Weighted Anderson clusters for a spin-½ Heisenberg strip with five sites, one triangle and one pendant spin per cell

Each cell n ∈ ℤ has spins aₙ, bₙ, cₙ, dₙ and fₙ of length ½ (ħ = 1), and

H = Σₙ [aₙ·bₙ + bₙ·cₙ + aₙ·cₙ + 2 (cₙ·dₙ + dₙ·aₙ₊₁ + dₙ·fₙ)].

Bound the ground-state energy per cell, e, by sharing each coupling among its copies in a finite cluster, equally and then optimally.

Gaps come from the printed, rounded bounds.

If the translates of K add up to H, then e is at least K's lowest level. All bounds are verified and rounded outwards. On the consecutive sites a₁, b₁, c₁, d₁, f₁, a₂ (written a₁…a₂), equal shares give

K = a₁·b₁ + b₁·c₁ + a₁·c₁ + 2 (c₁·d₁ + d₁·a₂ + d₁·f₁).

The sectors of K begin at −3.136 for total spin 0 (5 multiplets), −3.25 for 1 (9), −1.887 for 2 (5) and 2.25 for 3 (1). So e ≥ −3.25.

On a₁…b₂, equal shares give

K = (1/2) (a₁·b₁ + a₂·b₂) + b₁·c₁ + a₁·c₁ + 2 (c₁·d₁ + d₁·a₂ + d₁·f₁).

The sectors of K begin at −3.427 for total spin ½ (14 multiplets), −3.031 for 3/2 (14), −1.907 for 5/2 (6) and 2.25 for 7/2 (1). So e ≥ −3.427.

The lowest multiplet has ⟨a₁·b₁⟩ = 0.25 and ⟨a₂·b₂⟩ = −0.54. To first order, moving part of a positive coupling to a copy with a higher mean raises the level. Optimizing and rounding gives

K = 0.85 a₁·b₁ + 0.15 a₂·b₂ + b₁·c₁ + a₁·c₁ + 2 c₁·d₁ + 2 d₁·a₂ + 2 d₁·f₁.

The sectors of K begin at −3.204 for total spin ½, −3.107 for 3/2, −1.893 for 5/2 and 2.25 for 7/2. The lowest is a root of 200λ³ + 1090λ² + 1487λ + 153. So e ≥ −3.204. This cluster's −3.199 in the table below uses the shares before rounding.

Matrix-product states of bond dimension χ give e ≤ −3.024 (χ = 2), −3.102 (χ = 4), −3.113 (χ = 8), −3.119 (χ = 16) and −3.121 (χ = 32 to 48). For 13 of the 37 clusters tried, picked by their results, the table has the lower bound with equal shares, that level's total spin, and the bound with optimized shares. A gap is the distance to −3.121 as a fraction of |e| ≈ 3.121.

cluster | spins | states | equal shares | total spin | gap | optimized | gap | time
a₁…a₂ | 6 | 64 | −3.25 | 1 | 4.1% | −3.25 | 4.1% | 0.01 s
a₁…b₂ | 7 | 128 | −3.427 | ½ | 9.8% | −3.199 | 2.5% | 0.02 s
a₁…c₂ | 8 | 256 | −3.25 | 1 | 4.1% | −3.183 | 2.0% | 0.03 s
a₁…d₂ | 9 | 512 | −3.539 | ½ | 13% | −3.175 | 1.7% | 0.09 s
b₁…f₂ | 9 | 512 | −3.549 | ½ | 14% | −3.196 | 2.4% | 0.06 s
c₁…a₃ | 9 | 512 | −3.168 | ½ | 1.5% | −3.152 | 0.99% | 0.05 s
d₁…b₃ | 9 | 512 | −3.549 | ½ | 14% | −3.196 | 2.4% | 0.06 s
f₁…c₃ | 9 | 512 | −3.25 | degenerate | 4.1% | −3.183 | 2.0% | 0.03 s
b₁…a₃ | 10 | 1024 | −3.467 | 1 | 11% | −3.151 | 0.96% | 0.1 s
a₁…a₃ | 11 | 2048 | −3.196 | ½ | 2.4% | −3.149 | 0.90% | 0.2 s
c₁…d₃ | 12 | 4096 | −3.372 | 1 | 8.0% | −3.147 | 0.83% | 0.3 s
a₁…c₃ | 13 | 8192 | −3.210 | ½ | 2.9% | −3.143 | 0.70% | 0.7 s
c₁…a₄ | 14 | 16384 | −3.151 | 0 | 0.96% | −3.141 | 0.64% | 1 s

So −3.141 ≤ e ≤ −3.121. The lower bound comes from the row c₁…a₄, whose shares are listed below. Optimized, a₁…a₃ already beats the −3.151 of 14 spins with equal shares. The cluster b₁…f₂, which cuts a₁·b₁, a₁·c₁ on the left and d₂·a₃ on the right, leaves an optimized gap of 0.075, which is 2.4 times the 0.031 of c₁…a₃, which cuts b₁·c₁, a₁·c₁ on the left and a₃·b₃, a₃·c₃ on the right. On a₁…a₃ optimizing gains 0.047. With the rest kept equal, reweighting aₙ·bₙ, bₙ·cₙ and aₙ·cₙ alone recovers 80% of the unrounded gain; cₙ·dₙ, dₙ·aₙ₊₁ and dₙ·fₙ alone, 14% (separate gains need not add up).

On c₁…a₄, the rounded shares below, listed from left to right, prove e ≥ −3.141. At the optimum, some state of the lowest level gives all copies of a term one mean. The means are uncertified.

term | copies' means at equal shares | new shares | common mean at the optimum | trial state
aₙ·bₙ | −0.35, −0.29 | 0.49, 0.51 | −0.324 | −0.348
bₙ·cₙ | −0.29, −0.35 | 0.51, 0.49 | −0.324 | −0.348
aₙ·cₙ | −0.06, −0.06 | 0.5, 0.5 | −0.039 | 0.019
cₙ·dₙ | −0.44, −0.37, −0.35 | 0.42, 1.03, 0.55 | −0.385 | −0.382
dₙ·aₙ₊₁ | −0.35, −0.37, −0.44 | 0.55, 1.03, 0.42 | −0.385 | −0.382
dₙ·fₙ | −0.44, −0.47, −0.44 | 0.49, 1.02, 0.49 | −0.457 | −0.459

Periodic rings have the uncertified energies per cell −3.1371 for 2 cells (inside [−3.141, −3.121]) and −3.1194 for 3 (above).

With coupling J on cₙ·dₙ, dₙ·aₙ₊₁ and dₙ·fₙ, the cluster a₁…b₂ has these rounded best shares. The upper bounds use χ ≤ 16.

J | equal-share bound | shares of aₙ·bₙ | e ≥ | e ≤
0.5 | −1.717 | 1, 0 | −1.375 | −1.318
1 | −2.262 | 0.9, 0.1 | −1.971 | −1.906
3 | −4.634 | 0.8, 0.2 | −4.445 | −4.347
4 | −5.858 | 0.8, 0.2 | −5.687 | −5.583